Tsirelson's bound for a Bell operator with 5 + 4 observables

Hermitian operators Aᵢ on one system and Bⱼ on another all square to 1. Let E₀ be the least mean of H over all such operators and all states. Does the bound for numbers ±1 still hold?
  (a) H = A₁(B₁ + B₂) + A₂(B₁ − B₂ − B₃ − B₄) + A₃(B₂ − B₃) + A₄(B₂ + B₃ + B₄) + A₅(B₂ − B₃ + B₄)
  (b) H = A₁(3B₁ + 3B₂) + A₂(2B₁ − B₂ − 3B₃ − 3B₄) + A₃(2B₂ + B₃) + A₄(2B₂ + 2B₃ − 3B₄) + A₅(B₂ − 2B₃ − 3B₄)
  (c) H = A₁(B₁ + B₂) + A₂(B₁ − B₂ − B₃ + B₄) + A₃(B₂ − B₃) + A₄(B₂ + B₃ + B₄) + A₅(B₂ − B₃ − B₄)

Bounds are rounded outwards (lower ones down, upper ones up). Percentages come from the rounded numbers as printed.

(a) Write H = Σ AᵢCᵢ. With numbers ±1, the best A's give −Σ|Cᵢ|, and B₁ = 1 loses nothing. The signs of the B's give Σ|Cᵢ| = 8 for ++++, 4 for +++−, 8 for ++−+, 8 for ++−−, 4 for +−++, 8 for +−+−, 4 for +−−+, 8 for +−−−. So classically H ≥ −8.

For operators, with braces for anticommutators,
  C₁² = 2 + {B₁, B₂}
  C₂² = 4 − {B₁, B₂} − {B₁, B₃} − {B₁, B₄} + {B₂, B₃} + {B₂, B₄} + {B₃, B₄}
  C₃² = 2 − {B₂, B₃}
  C₄² = 3 + {B₂, B₃} + {B₂, B₄} + {B₃, B₄}
  C₅² = 3 − {B₂, B₃} + {B₂, B₄} − {B₃, B₄}
Weights are chosen roughly in proportion to 1/√⟨Cᵢ²⟩ at a numerical minimum of ⟨H⟩. The anticommutators cancel or fit into squares: W = 4C₁² + 2C₂² + 4C₃² + 3C₄² + 3C₅² = 42 + 2{B₁, B₂} − 2{B₁, B₃} − 2{B₁, B₄} − 2{B₂, B₃} + 8{B₂, B₄} + 2{B₃, B₄} = 64 − [(1/3)(3B₁ − 2B₂ + 2B₃ + 2B₄)² + (5/3)(2B₂ + B₃ − 2B₄)²] ≤ 64. As ⟨AᵢCᵢ⟩² ≤ ⟨Cᵢ²⟩, Cauchy–Schwarz gives ⟨H⟩² ≤ (1/4 + 1/2 + 1/4 + 1/3 + 1/3)·64 = 320/3, and E₀ ≥ −8√15/3 ≥ −10.3280.

In a singlet, spin components along unit vectors a and b have the mean product −a·b, so an Aᵢ along Cᵢ gives minus its length. With Pauli matrices Z and X, take B₁ = Z, B₂ = X, B₃ = −Z, B₄ = −(3/5)Z + (4/5)X. Then
  C₁ = Z + X, of length √2
  C₂ = (13/5)Z − (9/5)X, of length √10
  C₃ = Z + X, of length √2
  C₄ = −(8/5)Z + (9/5)X, of length √145/5
  C₅ = (2/5)Z + (9/5)X, of length √85/5
and ⟨H⟩ ≤ −10.2429, which breaks the classical bound.

Hence −10.3280 ≤ E₀ ≤ −10.2429, a gap of 3.8% of the trial state's violation of the classical bound (10.2429 − 8 = 2.2429).

(b) The signs of the B's give Σ|Cᵢ| = 19 for ++++, 19 for +++−, 11 for ++−+, 23 for ++−−, 13 for +−++, 7 for +−+−, 15 for +−−+, 17 for +−−−. So classically H ≥ −23.

For operators,
  C₁² = 18 + 9{B₁, B₂}
  C₂² = 23 − 2{B₁, B₂} − 6{B₁, B₃} − 6{B₁, B₄} + 3{B₂, B₃} + 3{B₂, B₄} + 9{B₃, B₄}
  C₃² = 5 + 2{B₂, B₃}
  C₄² = 17 + 4{B₂, B₃} − 6{B₂, B₄} − 6{B₃, B₄}
  C₅² = 14 − 2{B₂, B₃} − 3{B₂, B₄} + 6{B₃, B₄}
Then W = 2C₁² + 2C₂² + 6C₃² + 3C₄² + 3C₅² = 205 + 14{B₁, B₂} − 12{B₁, B₃} − 12{B₁, B₄} + 24{B₂, B₃} − 21{B₂, B₄} + 18{B₃, B₄} = 322 − [(3/7)(4B₁ − 8B₂ + 7B₃ − 6B₄)² + (1/28)(−2B₁ + 4B₂ + 3B₄)² + (3/124)(30B₁ + 31B₄)² + (7/31)B₁²] ≤ 322. So ⟨H⟩² ≤ (1/2 + 1/2 + 1/6 + 1/3 + 1/3)·322 = 1771/3, and E₀ ≥ −24.2968.

Take B₁ = Z, B₂ = (4/5)Z + (3/5)X, B₃ = −(3/5)Z + (4/5)X, B₄ = −Z. Then
  C₁ = (27/5)Z + (9/5)X, of length 9√10/5
  C₂ = 6Z − 3X, of length 3√5
  C₃ = Z + 2X, of length √5
  C₄ = (17/5)Z + (14/5)X, of length √485/5
  C₅ = 5Z − X, of length √26
and ⟨H⟩ ≤ −24.1399, which breaks the classical bound.

Hence −24.2968 ≤ E₀ ≤ −24.1399, a gap of 14% of the trial state's violation of the classical bound (24.1399 − 23 = 1.1399).

(c) The signs of the B's give Σ|Cᵢ| = 6 for ++++, 6 for +++−, 8 for ++−+, 8 for ++−−, 8 for +−++, 4 for +−+−, 6 for +−−+, 6 for +−−−. So classically H ≥ −8.

For operators,
  C₁² = 2 + {B₁, B₂}
  C₂² = 4 − {B₁, B₂} − {B₁, B₃} + {B₁, B₄} + {B₂, B₃} − {B₂, B₄} − {B₃, B₄}
  C₃² = 2 − {B₂, B₃}
  C₄² = 3 + {B₂, B₃} + {B₂, B₄} + {B₃, B₄}
  C₅² = 3 − {B₂, B₃} − {B₂, B₄} + {B₃, B₄}
Then W = 5C₁² + 4C₂² + 4C₃² + 5C₄² + 3C₅² = 58 + {B₁, B₂} − 4{B₁, B₃} + 4{B₁, B₄} + 2{B₂, B₃} − 2{B₂, B₄} + 4{B₃, B₄} = 73 − [(1/2)(−B₁ + 2B₂ − 2B₃ + 2B₄)² + (1/2)(3B₁ + 2B₃ − 2B₄)²] ≤ 73. So ⟨H⟩² ≤ (1/5 + 1/4 + 1/4 + 1/5 + 1/3)·73 = 2701/30, and E₀ ≥ −9.4886.

Take B₁ = Z, B₂ = X, B₃ = −(12/13)Z − (5/13)X, B₄ = −(5/13)Z − (12/13)X. Then
  C₁ = Z + X, of length √2
  C₂ = (20/13)Z − (20/13)X, of length 20√2/13
  C₃ = (12/13)Z + (18/13)X, of length 6√13/13
  C₄ = −(17/13)Z − (4/13)X, of length √305/13
  C₅ = (17/13)Z + (30/13)X, of length √1189/13
and ⟨H⟩ ≤ −9.2498, which breaks the classical bound.

Hence −9.4886 ≤ E₀ ≤ −9.2498, a gap of 19% of the trial state's violation of the classical bound (9.2498 − 8 = 1.2498).